Moment hierarchy for the spin-1/2 XXZ model in a field on the dice lattice, Δ = 0.5, h = 2

Spins 1/2 with Pauli matrices X, Y, Z sit on the infinite dice lattice (the dual of the tiling 3.6.3.6). Its 2D cell has three sites (A, B1, B2), and B1(1,0) is B1 shifted by (1,0) cells. Each cell's six bonds are equivalent, with J = 1: A–B1, A–B1(1,0), A–B1(0,1), A–B2, A–B2(−1,0), A–B2(0,−1).
H = Σ J (XᵢXⱼ + YᵢYⱼ + Δ ZᵢZⱼ) − h Σ Zᵢ counts each bond once, with Δ = 0.5 and h = 2. Bound the ground-state energy per site, e.

Bounds and proved ranges are rounded outwards (lower ends down, upper ends up). Gaps and percentages come from the printed numbers.

Let t be the mean of ⟨XX + YY⟩ over the bonds, z that of ⟨ZZ⟩ over the bonds and m(A), m(B) those of ⟨Z⟩ over each letter's sites. Then e = 2t + z − (2/3)m(A) − (4/3)m(B). Averaged over spin rotations about z, a bond has ⟨XX⟩ = ⟨YY⟩ = t/2. Squares give a first bound. Products are symmetrized, so that anticommuting strings cancel, and a string outside H is bounded by ±1.
Call A site 0 and B1, B2, B1(1,0), B1(0,1), B2(−1,0), B2(0,−1) sites 1 to 6, with T₁ = X₀X₁+X₀X₂+X₀X₃+X₀X₄+X₀X₅+X₀X₆+Y₀Y₁+Y₀Y₂+Y₀Y₃+Y₀Y₄+Y₀Y₅+Y₀Y₆, T₂ = Z₀Z₁+Z₀Z₂+Z₀Z₃+Z₀Z₄+Z₀Z₅+Z₀Z₆ and T₃ = Z₀. For V = −3.69 − 0.35 T₁ − 0.28 T₂ + T₃,
  0 ≤ V² = 13.6161 + 2.583 T₁ + 2.0664 T₂ − 7.38 T₃ + 0.1225 T₁² + 0.196 T₁T₂ − 0.7 T₁T₃ + 0.0784 T₂² − 0.56 T₂T₃ + T₃².
On average T₁ = 6t, T₂ = 6z, T₃ = m(A), T₁² ≤ 72 − 12z, T₁T₂ = −6t, T₁T₃ = 0, T₂² ≤ 36, T₂T₃ = 6m(B) and T₃² = 1, so 14.322 t + 10.9284 z − 7.38 m(A) − 3.36 m(B) ≥ −26.2585.
Call B1 site 0 and A, A(−1,0), A(0,−1) sites 1 to 3, with T₁ = X₀X₁+X₀X₂+X₀X₃+Y₀Y₁+Y₀Y₂+Y₀Y₃, T₂ = Z₀Z₁+Z₀Z₂+Z₀Z₃ and T₃ = Z₀. For V = −2.35 − 0.41 T₁ − 0.21 T₂ + T₃,
  0 ≤ V² = 5.5225 + 1.927 T₁ + 0.987 T₂ − 4.7 T₃ + 0.1681 T₁² + 0.1722 T₁T₂ − 0.82 T₁T₃ + 0.0441 T₂² − 0.42 T₂T₃ + T₃².
On average T₁ = 3t, T₂ = 3z, T₃ = m(B), T₁² ≤ 18 − 6z, T₁T₂ = −3t, T₁T₃ = 0, T₂² ≤ 9, T₂T₃ = 3m(A) and T₃² = 1, so 5.2644 t + 1.9524 z − 1.26 m(A) − 4.7 m(B) ≥ −9.9452.
Multiplying by 0.0468 and 0.2502 and adding gives e ≥ −3.71719 + R, with the remainder R = 0.01258 t + 0.00007 z − 0.00604 m(A) − 0.00015 m(B) (rounded away from zero). Since t ≥ −2, z ≥ −1, m(A) ≤ 1 and m(B) ≤ 1, R ≥ −0.03142. So e ≥ −3.7487.

Any state bounds e from above. These repeat a unit along the given cell vectors, perhaps with commuting or disjoint gates on top, so that interval arithmetic can evaluate them on the infinite lattice.
optimized unit | repeated by | e ≤
three unentangled spins | (1,0) (0,1) | −2.4081
three spins with 6 commuting gates exp(−iθSᶻSᶻ), one a bond, in local axes | (1,0) (0,1) | −2.6760
one 15-site cluster | (2,−3) (1,1) | −2.6168
one 12-site cluster joined by three 4-site gates | (2,0) (0,2) | −2.7116

The matrix ⟨P†Q⟩ over any list of operators is positive semidefinite in every state. A ground state averaged over symmetries keeps its energy, so entries can be equated under translations and 12 point operations, and many vanish or coincide by spin symmetries and time reversal. Optimizing over the remaining entries, or moments, is a semidefinite program, whose dual certificate is verified in interval arithmetic. Lists are centred on A and B1, with 1 included, and reach is the sum of an operator's sites' distances from the centre, in bonds. For example, with A, B1, B2, B1(1,0) as sites 0 to 3, the matrix's real part includes
P \ Q | X₀ | X₁ | X₂ | iZ₀Y₂ | iZ₀Y₃
X₀ | 1 | (1/2)t | (1/2)t | (1/2)t | (1/2)t
X₁ | (1/2)t | 1 | ⟨X₁X₂⟩ | 0 | 0
X₂ | (1/2)t | ⟨X₁X₂⟩ | 1 | −z | 0
iZ₀Y₂ | (1/2)t | 0 | −z | 1 | ⟨Y₂Y₃⟩
iZ₀Y₃ | (1/2)t | 0 | 0 | ⟨Y₂Y₃⟩ | 1

rung | operators added (how many at each centre) | moments | e ≥ | relative gap to −2.7116 | uncertified t, z, m(A), m(B) | seconds
1 | X, Y, Z to reach 1 (21+12); H's own bond strings to reach 1 (18+9) | 20 | −3.0671 | 13% | −1.01, −0.32, −0.10, 0.59 | <0.1
2 | X, Y, Z to reach 4 (129+147); H's own bond strings to reach 3 (54+54) | 235 | −3.0671 | 13% | −1.01, −0.32, −0.10, 0.59 | 0.3
3 | other Pauli strings on bonds to reach 3 (108+108) | 402 | −2.8202 | 4.0% | −0.96, −0.21, −0.04, 0.54 | 1
4 | products of spins two steps apart to reach 2 (189+135) | 1095 | −2.7892 | 2.9% | −0.93, −0.22, −0.08, 0.57 | 4
5 | X, Y, Z to reach 5 (219+192); three-spin products to reach 2 (405+81) | 2613 | −2.7750 | 2.3% | −0.93, −0.22, −0.08, 0.57 | 29
Three-spin products live on connected triples.

Starting from rung 4's −2.7892, each group of operators is either dropped or extended by one shell, and the extensions' gains were used to choose rung 5:
operators | e ≥ if dropped | next reach (how many) | moments | e ≥ if extended
X, Y, Z | −2.8459 | 5 (219+192) | 1315 | −2.7864
H's own bond strings | −2.7907 | 5 (126+117) | 1443 | −2.7889
other Pauli strings on bonds | −2.8222 | 5 (252+234) | 1506 | −2.7845
products of spins two steps apart | −2.8202 | not run | – | –
three-spin products | absent | 2 (405+81) | 1885 | −2.7789
Dropping X, Y, Z costs most, 0.0567 or 73% of that rung's gap. Of the extensions that were run, that of three-spin products gains most, 0.0103 or 13% of that rung's gap.

Rung 5 raises the −3.7487 worked out above to −2.7750, with a separate certificate that isn't printed. So −2.7750 ≤ e ≤ −2.7116, which is 0.3035 to 0.3669 below the unentangled state's −2.4081. Diagonalizing 12 sites with periods (2,−2) (1,1) gives an uncertified −2.8402, which the lower bound rules out for the infinite lattice. Minimizing and maximizing a mean under rung 4 and e ≤ −2.7116 bounds it too.
symmetry-averaged mean | rung 5, uncertified | best trial state | proved range
t | −0.926 | −0.905 | −1.043 to −0.767
z | −0.221 | −0.210 | −0.463 to −0.025
m(A) | −0.083 | −0.083 | not run
m(B) | 0.568 | 0.560 | 0.323 to 0.752
XX on A–A(1,0) (2 steps) | 0.393 | not run | 0.221 to 0.499
XX on A–B1(1,1) (3 steps) | −0.326 | not run | −0.460 to −0.127
XX on A–B1(−1,0) (3 steps) | −0.314 | not run | −0.450 to −0.093
XX on A–A(1,1) (4 steps) | 0.367 | not run | not run
XX on A–A(2,0) (4 steps) | 0.364 | not run | not run

At other values of h, rung 4 and a state with commuting gates, its repeating unit and angles chosen afresh for each row, give these bounds, beside the rung's uncertified means:
h | e ≥ | e ≤ | relative gap | t | z | m(A) | m(B) | XX on A–A(1,0)
0.5 | −2.4051 | −2.3250 | 3.4% | −1.07 | −0.20 | −0.05 | 0.20 | 0.40
1 | −2.4914 | −2.4018 | 3.7% | −1.03 | −0.22 | −0.08 | 0.37 | 0.40
1.5 | −2.6239 | −2.5213 | 4.1% | −0.97 | −0.23 | −0.10 | 0.50 | 0.39
2.5 | −2.9771 | −2.8607 | 4.1% | −0.90 | −0.19 | −0.04 | 0.61 | 0.41
3 | −3.1856 | −3.0736 | 3.6% | −0.87 | −0.13 | 0.03 | 0.65 | 0.43
4 | −3.6801 | −3.5863 | 2.6% | −0.75 | 0.04 | 0.22 | 0.72 | 0.44